When does a star of 1 + 3 relativistic bosons with masses 1 and 2 collapse?

In the 3D continuum, H = Σ √(pᵢ² + mᵢ²) − GΣ mᵢmⱼ/rᵢⱼ, with ħ = c = 1. The bosons are 1 of mass 1 (A) and 3 of mass 2 (B). Bound G*, the coupling beyond which H has no lower bound.

Final and intermediate bounds are rounded outwards (lower ones down, upper ones up), with each t rounded up. Gaps come from the printed bounds.

1. Sharing out the pairs. By Kato's inequality, √(p² + m²) ≥ |p| ≥ 2/(πr) about any point. Split each pair's attraction between its two ends, and call a particle's total its load. Then H ≥ 0 if G times every load is at most 2/π. In units of G, the strengths total 12 for BB and 6 for AB.
Split evenly, each A carries (0.5·6) = 3 and B carries (12 + 0.5·6)/3 = 5. So G* ≥ 2/(π·5) ≥ 0.1273.
If A takes 0.75 of AB, each A carries (0.75·6) = 4.5 and B carries (12 + 0.25·6)/3 = 4.5. So G* ≥ 2/(π·4.5) ≥ 0.1414.

2. A collapsing state. √(p² + m²) ≤ |p| + m, and e^(−ar) has ⟨|p|⟩ = 8a/(3π). Clouds from e^(−ar) and e^(−br) have ⟨1/r₁₂⟩ = ab(a² + 3ab + b²)/(a + b)³, which is 5a/8 at a = b. Put A in e^(−2λr) and B in e^(−3λr). The kinetic energy is at most the rest mass plus 88λ/(3π). The attraction is Gλ times 12·5·3/8 + 6·2·3·(2² + 3·2·3 + 3²)/5³ = 31.428. If that wins, ⟨H⟩ → −∞ as λ grows, so G* ≤ 88/(3π·31.428) ≤ 0.2971.

Result: 0.1414 ≤ G* ≤ 0.2971. Relative to the upper bound, 0.2971, the gaps are 57.2% (even split) and 52.4% (tuned split).

Below collapse, use √(p² + m²) ≥ t|p| + m√(1 − t²) with t ≥ πG·load/2, so that t|p| cancels each load. From above, ⟨√(p² + m²)⟩ ≤ √(⟨p²⟩ + m²). At G = 0.1, t = 0.707, 0.707 puts the lowest energy above √(1 − 0.707²) + 6·√(1 − 0.707²) ≥ 4.950. Step 2's state at λ = 0.19 puts it below √(0.38² + 1²) + 3·√(0.57² + 2²) − 0.1·0.19·31.428 ≤ 6.712, against the rest mass 7.

Second case. The bosons are 1 of mass 1 (A) and 3 of mass 4 (B).

1. Sharing out the pairs. In units of G, the strengths total 48 for BB and 12 for AB.
Split evenly, each A carries (0.5·12) = 6 and B carries (48 + 0.5·12)/3 = 18. So G* ≥ 2/(π·18) ≥ 0.03536.
If A takes all of AB, each A carries 12 and B carries (48)/3 = 16. So G* ≥ 2/(π·16) ≥ 0.03978.

2. A collapsing state. Put A in e^(−λr) and B in e^(−4λr). The kinetic energy is at most the rest mass plus 104λ/(3π). The attraction is Gλ times 48·5·4/8 + 12·4·(1² + 3·4 + 4²)/5³ ≥ 131.13. If that wins, ⟨H⟩ → −∞ as λ grows, so G* ≤ 104/(3π·131.13) ≤ 0.08416.

Result: 0.03978 ≤ G* ≤ 0.08416. Relative to the upper bound, 0.08416, the gaps are 58.0% (even split) and 52.7% (tuned split).

At G = 0.02, t = 0.377, 0.503 puts the lowest energy above √(1 − 0.377²) + 12·√(1 − 0.503²) ≥ 11.297. Step 2's state at λ = 0.21 puts it below √(0.21² + 1²) + 3·√(0.84² + 4²) − 0.02·0.21·131.13 ≤ 12.733, against the rest mass 13.

Third case. The bosons are 1 of mass 1 (A) and 3 of mass 6 (B).

1. Sharing out the pairs. In units of G, the strengths total 108 for BB and 18 for AB.
Split evenly, each A carries (0.5·18) = 9 and B carries (108 + 0.5·18)/3 = 39. So G* ≥ 2/(π·39) ≥ 0.01632.
If A takes all of AB, each A carries 18 and B carries (108)/3 = 36. So G* ≥ 2/(π·36) ≥ 0.01768.

2. A collapsing state. Put A in a state so wide that only its rest mass counts and B in e^(−λr). The kinetic energy is at most the rest mass plus 24λ/(3π). The attraction is Gλ times 108·5·1/8 = 67.5. If that wins, ⟨H⟩ → −∞ as λ grows, so G* ≤ 24/(3π·67.5) ≤ 0.03773.

Result: 0.01768 ≤ G* ≤ 0.03773. Relative to the upper bound, 0.03773, the gaps are 56.7% (even split) and 53.1% (tuned split).

At G = 0.01, t = 0.283, 0.566 puts the lowest energy above √(1 − 0.283²) + 18·√(1 − 0.566²) ≥ 15.798. Step 2's state at λ = 1.4 puts it below 1 + 3·√(1.4² + 6²) − 0.01·1.4·67.5 ≤ 18.539, against the rest mass 19.